Lower bounds from spin-reflection positivity for a C₁₂H₁₂ non-Kekulé diradical with one square in the Pariser–Parr–Pople model

The molecule is C₁₂H₁₂, with the SMILES [CH2]C=C1C(=CC=C)C(C=C)=C1[CH2]. Its 12 carbons, numbered in that order, have one π orbital each, and the 12 bonds are 1–2–…–7, 8–9–10, 11–12, 3–11, 4–8 and 8–11. The Hamiltonian is H = −t Σ hᵢⱼ + U Σ nᵢ↑nᵢ↓ + Σ Vᵢⱼ(nᵢ − 1)(nⱼ − 1), where hᵢⱼ = Σσ (c†ᵢσ cⱼσ + h.c.) hops along a bond. Here t = 2.4 eV and U = 11.13 eV. The geometry is idealized as flat, with bonds of 1.4 Å, regular rings, radial bonds from the rings and 120° angles in the chains; 1–2–3–4, 8–4–5–6, 4–5–6–7 and 4–8–9–10 are trans. The last sum has each pair of atoms once. At r Å apart, Vᵢⱼ is the Mataga–Nishimoto form U/(1 + Ur/14.4) rounded to 0.01 eV, which at the shortest distances gives 5.35 eV at 1.40 Å, 4.40 eV at 1.98 Å and 3.87 eV at 2.425 Å.

E(M) is the lowest energy of this finite lattice model with 12 π electrons and Sᶻ = M, that is, with total spin at least M. We certify these energies and the spin gap.

Bounds are rounded outwards (lower ones down, upper ones up), unless marked ≈. Differences and percentages come from the printed numbers, and errors marked < are rounded up.

Atoms 1, 3, 5, 7, 8, 10 and 12 form one sublattice, against five in the other, and we start from half the difference, M = 1. Exchange particles and holes for the down spins, with a sign on one sublattice. A state becomes a 792×792 matrix W, indexed by the occupations a of seven up electrons and b of seven down holes. H acts as L(W) = TW + WT + D∘W, where T is the spinless hopping, ∘ multiplies entries, and D(a, b) = ½Σᵢⱼ Vᵢⱼ(aᵢ − bᵢ)(aⱼ − bⱼ) with Vᵢᵢ = 11.13 eV. Moving one electron from atom 1 to 2 costs D = 11.13 − 5.35 = 5.78 eV. The matrix V has no eigenvalue below 4.44 eV, so the cross term −a·Vb is minus a Gram matrix.

Replacing a Hermitian W by |W| can't raise that term and changes no other, so some lowest state has W₀ ⪰ 0 (Lieb). If W ≻ 0 and L(W) ⪰ eW, then E(1) tr(W₀W) = tr(W₀L(W)) ≥ e tr(W₀W). This matrix form of Barta's bound needs only 792×792 factorizations for 627,264 amplitudes. The Hückel levels are ±5.928, ±3.670, ±3.394, ±2.400, ±1.797 and 0 (twice) eV. W = 1 has L(W) = 2T, so the lowest seven give e ≈ 2×(−17.189) = −34.378 eV. The best determinant found gives −18.61299 eV and a converged Lanczos vector −20.73342 eV. Errors below are measured from the latter, as shares of the correlation energy between the two, 2.12043 eV.

The matrix exp(−βT) is a projected spin-density-wave state, and multiplying its entries by exp(−gD), a Jastrow factor, keeps it positive (β and g are in 1/eV). With tr W² = 1 and δ = 10⁻⁷ added to the diagonal, the largest e and the Rayleigh quotient bracket E(1) (a dash is below −100):

β | g = 0 | g = 0.02 | g = 0.05 | g = 0.07 | g = 0.1
0.15 | [−24.9, −14.9] | [−25.6, −14.0] | [−26.5, −12.6] | [−27.2, −11.7] | [−28.0, −10.2]
0.3 | [−78, −18.5] | [−29.7, −18.4] | [−22.9, −17.9] | [−23.6, −17.2] | [−24.7, −15.9]
0.4 | [–, −18.7] | [−61, −19.1] | [−22.6, −19.2] | [−22.4, −18.8] | [−23.5, −17.8]
0.7 | [–, −17.8] | [–, −18.9] | [−43, −19.98] | [−27.5, −20.21] | [−23.7, −19.94]
1.5 | [–, −16.8] | [–, −18.1] | [−70, −19.5] | [−52, −20.10] | [−46, −20.27]
3 | [–, −16.5] | [–, −17.9] | [–, −19.4] | [–, −19.96] | [–, −20.18]

The best lower bound here, at β = 0.4 and g = 0.07, errs by 79%, and the best upper bound, at β = 1.5 and g = 0.1, by 22%. The latter state's own lower bound is worse than that of W = 1. Lanczos vectors grown from W = 1 needn't be positive, so δ is tuned for their lower bounds.

steps | least eigenvalue of W | δ | E(1) ≥ | error | E(1) ≤ | error
4 | −0.03 | 0.1 | −26.96 | 294% | −16.721 | 189%
8 | −0.01 | 0.1 | −23.64 | 137% | −19.951 | 37%
12 | −0.009 | 0.1 | −27.99 | 342% | −20.646 | 4.1%
16 | −0.001 | 0.03 | −27.05 | 298% | −20.7276 | 0.27%
24 | −7×10⁻⁵ | 3×10⁻⁴ | −21.11 | 18% | −20.73337 | 0.0024%
32 | −9×10⁻⁶ | 10⁻⁴ | −21.02 | 14% | −20.73342 | <0.0005%

After 104 Lanczos steps, W's eigenvalues begin 0.844, 0.228, 0.203, 0.201 and 0.192. With δ = 10⁻⁹ it proves −20.73343 ≤ E(1) ≤ −20.73342 eV, in 11 s. Other sectors go the same way.

M | size of W | free electrons | E(M) ≥ | E(M) ≤ | E(M) − E(M − 1)
0 | 924 | −34.378 | −20.7335 | −20.7334 | –
1 | 792 | −34.378 | −20.7335 | −20.7334 | [−0.0001, 0.0001]
2 | 495 | −30.784 | −18.4209 | −18.4208 | [2.3125, 2.3127]
3 | 220 | −25.984 | −15.5020 | −15.5019 | [2.9188, 2.9190]
4 | 66 | −19.196 | −11.5939 | −11.5938 | [3.9080, 3.9082]
5 | 12 | −11.856 | −7.3039 | −7.3038 | [4.2899, 4.2901]
6 | 1 | 0.000 | 0.0000 | 0.0000 | [7.3038, 7.3039]

So E(1) belongs to a triplet, no state lies more than 0.0001 eV below it, and the lowest state of higher spin is 2.3125 to 2.3127 eV above it, against 3.594 eV for free electrons.